An electron around a charged core in a ring with a Robin wall: local-energy bounds

In effective atomic units, H = −½∇² + 1/r acts in the 2D continuum region 0.5 < r < 1, with ∂ψ/∂r = −0.25ψ at r = 0.5 and ψ = 0 at r = 1. States go as e^(imφ). Bound E, the lowest level with m = 0, from both sides. Levels are counted within that sector.

Bounds, including intermediate ones, are rounded outwards (lower ones down, upper ones up). Gaps and shortfalls come from the printed numbers.

Since 1/r ≥ 1, and the lowest level without it is at least 6.015, E ≥ 7.015.

Put r = 0.5 + ½x and write the radial function as f(x). On 0 < x < 1,
  Hf = [−(2 + 2x)f″ − 2f′ + 2f]/(1 + x).
The boundary conditions are f′(0) = −(1/8)f(0) and f(1) = 0. If f > 0 inside, E lies between the extremes of the local energy e = Hf/f (Barta). For e to stay finite, f needs f″(1) = −½f′(1).

For f = a₀ + a₁x + a₂x² + a₃x³ that means a₀ + 8a₁ = 0, a₀ + a₁ + a₂ + a₃ = 0 and a₁ + 6a₂ + 15a₃ = 0, so f = 72 − 9x − 106x² + 43x³ = (1 − x)(72 + 63x − 43x²). Then e = (586 + 900x − 86x²)/(72 + 135x + 20x² − 43x³), which is least near x = 0.63 and greatest at x = 0, so 7.254 ≤ E ≤ 293/36.

Degree 5 allows:
  f = (1 − x)(40 + 35x − 18x² − 8x³ + 3x⁴) = 40 − 5x − 53x² + 10x³ + 11x⁴ − 3x⁵,
  f′ = −5 − 106x + 30x² + 44x³ − 15x⁴,
  f″ = −106 + 60x + 132x² − 60x³,
  (1 + x)·Hf = 302 + 294x − 550x² − 212x³ + 172x⁴ − 6x⁵,
  e = (302 + 596x + 46x² − 166x³ + 6x⁴)/(40 + 75x + 17x² − 26x³ − 5x⁴ + 3x⁵).
Expand both polynomials in x^j(1 − x)^(5 − j):
j | numerator | denominator | ratio
0 | 302 | 40 | 7.550
1 | 2106 | 275 | 7.658
2 | 5450 | 717 | 7.601
3 | 6568 | 875 | 7.506
4 | 3706 | 494 | 7.502
5 | 784 | 104 | 7.538
The denominators are positive, so f has no other zero and e is a weighted mean of the ratios. Rows 4 and 1, rounded outwards, prove 7.502 ≤ E ≤ 7.659. Subdivision sharpens that to 7.519 ≤ E ≤ 7.604, with e least near x = 0.79.

Degree 7 does better:
  f = (1 − x)(304 + 266x − 139x² − 43x³ − 6x⁴ + 18x⁵ − 4x⁶) = 304 − 38x − 405x² + 96x³ + 37x⁴ + 24x⁵ − 22x⁶ + 4x⁷,
  f′ = −38 − 810x + 288x² + 148x³ + 120x⁴ − 132x⁵ + 28x⁶,
  f″ = −810 + 576x + 444x² + 480x³ − 660x⁴ + 168x⁵,
  (1 + x)·Hf = 2304 + 2012x − 3426x² − 1952x³ + 194x⁴ + 1296x⁵ − 436x⁶ + 8x⁷,
  e = (2304 + 4316x + 890x² − 1062x³ − 868x⁴ + 428x⁵ − 8x⁶)/(304 + 570x + 127x² − 182x³ − 49x⁴ + 12x⁵ + 14x⁶ − 4x⁷).
Expand both polynomials in x^j(1 − x)^(7 − j):
j | numerator | denominator | ratio
0 | 2304 | 304 | 7.57895
1 | 20444 | 2698 | 7.57746
2 | 75170 | 9931 | 7.56923
3 | 148768 | 19643 | 7.57359
4 | 170744 | 22533 | 7.57751
5 | 113476 | 14977 | 7.57668
6 | 40470 | 5346 | 7.57015
7 | 6000 | 792 | 7.57576
Rows 2 and 0, rounded outwards, prove 7.56922 ≤ E ≤ 7.57895. Subdivision sharpens that to 7.57373 ≤ E ≤ 7.57895, with e least near x = 0.87.

The next level in the sector is Δ ≈ 39.5 higher. Polynomials fitted to flatten e about a numerical solution's energy, checked exactly, give:
degree | lower | upper | gap/Δ | seconds
5 | 7.538 | 7.598 | 0.0015 | 0.009
7 | 7.5745 | 7.5758 | 3.3e-5 | 0.01
9 | 7.575118 | 7.575180 | 1.6e-6 | 0.02
11 | 7.5751481 | 7.5751504 | 5.8e-8 | 0.02

At E ≈ 7.575 the eigenfunction's series begins 1 − 0.125x − 1.33x² + 0.314x³ + 0.113x⁴ + 0.118x⁵, and f/304 begins 1 − 0.125x − 1.33x² + 0.316x³ + 0.122x⁴ + 0.0789x⁵. The printed f of degree 7 has ⟨r⟩ ≈ 0.6573, against 0.6573 for the eigenfunction (both uncertified). Its bounds are 1.3e-4 Δ apart, while its mean energy agrees with E to 1e-8 Δ. The comparison bound falls short of the best upper bound by 0.014 Δ (potential's minimum).

The sector's lowest level of H + gr² is concave in g, with slope ⟨r²⟩. Local-energy bounds put it above 8.0175 at g = 1, above 7.1317 at g = −1 and below 7.5752 at g = 0. The two chords give 0.4423 ≤ ⟨r²⟩ ≤ 0.4435.